The form factor and contact density of a quark pair in the Cornell potential, for l = 0

One particle moves in the 3D continuum with H = −½∇² + V, where V = −1/r + r. Its lowest state with angular momentum l = 0 is ψ, with energy E₀. Enclose the form factor F = ⟨sin(qr)/(qr)⟩ at q = 3/2 and the contact density 2π|ψ(0)|², using trial functions that are exp(−κr) times a polynomial of n terms. Bounds are rounded outwards. Widths are taken from the printed bounds; other table entries, intermediate steps and diagnostics use unrounded values.

The bound τ is rounded up, except where it multiplies another number. The table's energies E and the margin after “within” are rounded up too.

As r is convex in 1/r, it lies above its tangent at r = 4/3, 8/3 − 16/(9r). So V ≥ 8/3 − 25/(9r), and the second l = 0 level is at least β = 8/3 − (25/9)²/8 = 1103/648 ≈ 1.702.

Take the radial trial function φ = g = exp(−7r/5). Averages over the density g²r² are [rᵏ] = (k + 2)!/(2×(14/5)ᵏ). Hφ = hg, with h = 2/(5r) − 49/50 + r. So E = [h] = 14/25 − 49/50 + 15/14 = 114/175 ≈ 0.65143, and [h²] = 392/625 − 686/625 + 4401/2500 − 21/10 + 75/49 = 3531/4900 ≈ 0.720612, which before rounding leaves the variance σ² ≈ 0.29625. By Temple and Eckart, φ's angle to ψ has tan θ ≤ τ = σ/(β − E) = 0.54429/1.0507 ≈ 0.519.

Expanding ⟨ψ|A|φ⟩ about either state shows that their means differ by at most τ(Δ + Δ_ψ), where Δ and Δ_ψ are the standard deviations of A in φ and ψ. For A = sin(3r/2)/(3r/2), φ has ⟨A⟩ = 614656/1018081 ≈ 0.6037 and ⟨A²⟩ = 196/421, so Δ = 0.3179. The gap limits ψ's spread: Aψ's excited part has the energy ½⟨A′²⟩, so Δ_ψ² ≤ ⟨A′²⟩/(2(β − E)) ≤ 0.5174², as |A′| ≤ 3/4. So ⟨A⟩ ≤ 0.6037 + 0.5180×(0.3179 + 0.5174) ≈ 1.037, and likewise ⟨A⟩ ≥ 0.171. Trivially, also ⟨A⟩ ≤ 1.

Schwinger's identity gives 2π|ψ(0)|² = ⟨V′⟩, so take A = V′ − 1 = 1/r², which lies between 0 and 1/r² ≤ 8T by Hardy's inequality. For l = 0, the kinetic energy T obeys T/2 − 1/r ≥ −1, so T ≤ 2(H + 1). The error δ = φ − ψ cos θ has ‖δ‖² ≤ τ²/(1 + τ²) = 0.212 and, by Temple, ⟨δ|H − E₀|δ⟩ = E − E₀ ≤ σ²/(β − E) = 0.282. So ⟨δ|T|δ⟩ ≤ 2(0.282 + 0.212×1.651) ≈ 1.27. In φ, ⟨A⟩ = 98/25 = 3.92, and since √⟨A⟩ is a norm, cos θ √⟨A⟩ in ψ is within 3.18 of 1.980. That gives [1.0, 34.8] for 2π|ψ(0)|².

Each row takes the round κ with the least τ, in a range set by a numerical estimate of ⟨r⟩, with round coefficients up to n = 2 and Ritz vectors beyond, all evaluated in exact rationals. The times leave out the search:
n | κ | ms | E | σ | τ | F in φ | in ψ | ⟨V′⟩ in φ | in ψ
1 | 7/5 | 0.3 | 0.651429 | 0.544 | 0.519 | 0.6037 | [0.17, 1.00] | 4.920 | [1.0, 34.8]
2 | 2 | 0.4 | 0.596154 | 0.197 | 0.179 | 0.6501 | [0.510, 0.791] | 5.000 | [1.7, 11.4]
3 | 8/3 | 1 | 0.578748 | 0.0650 | 0.0579 | 0.6905 | [0.647, 0.734] | 5.325 | [3.88, 7.07]
4 | 9/4 | 2 | 0.578010 | 0.0216 | 0.0193 | 0.6931 | [0.678, 0.708] | 5.337 | [4.82, 5.89]
6 | 3 | 2 | 0.577923 | 0.00462 | 0.00411 | 0.6936 | [0.6905, 0.6967] | 5.339 | [5.22, 5.46]
8 | 11/3 | 4 | 0.577922 | 0.000240 | 0.000214 | 0.69360 | [0.69344, 0.69376] | 5.339 | [5.333, 5.346]
12 | 11/3 | 8 | 0.577922 | 7.30×10⁻⁶ | 6.50×10⁻⁶ | 0.6936001 | [0.6935952, 0.6936050] | 5.33918 | [5.33899, 5.33936]

The last intervals are 0.0014% and 0.0069% of their middles wide. Finite differences (uncertified) give F = 0.6936 and 2π|ψ(0)|² = 5.339, and the rest of the spectrum from 2.45, so β keeps 60% of the gap. The worked φ's true tan θ is 0.19, against 0.52. For F, the true Δ_ψ is 0.245, against the last row's bound of 0.501. The worked φ's own value at the origin would give 5.488, and its ⟨V′⟩ is 4.920.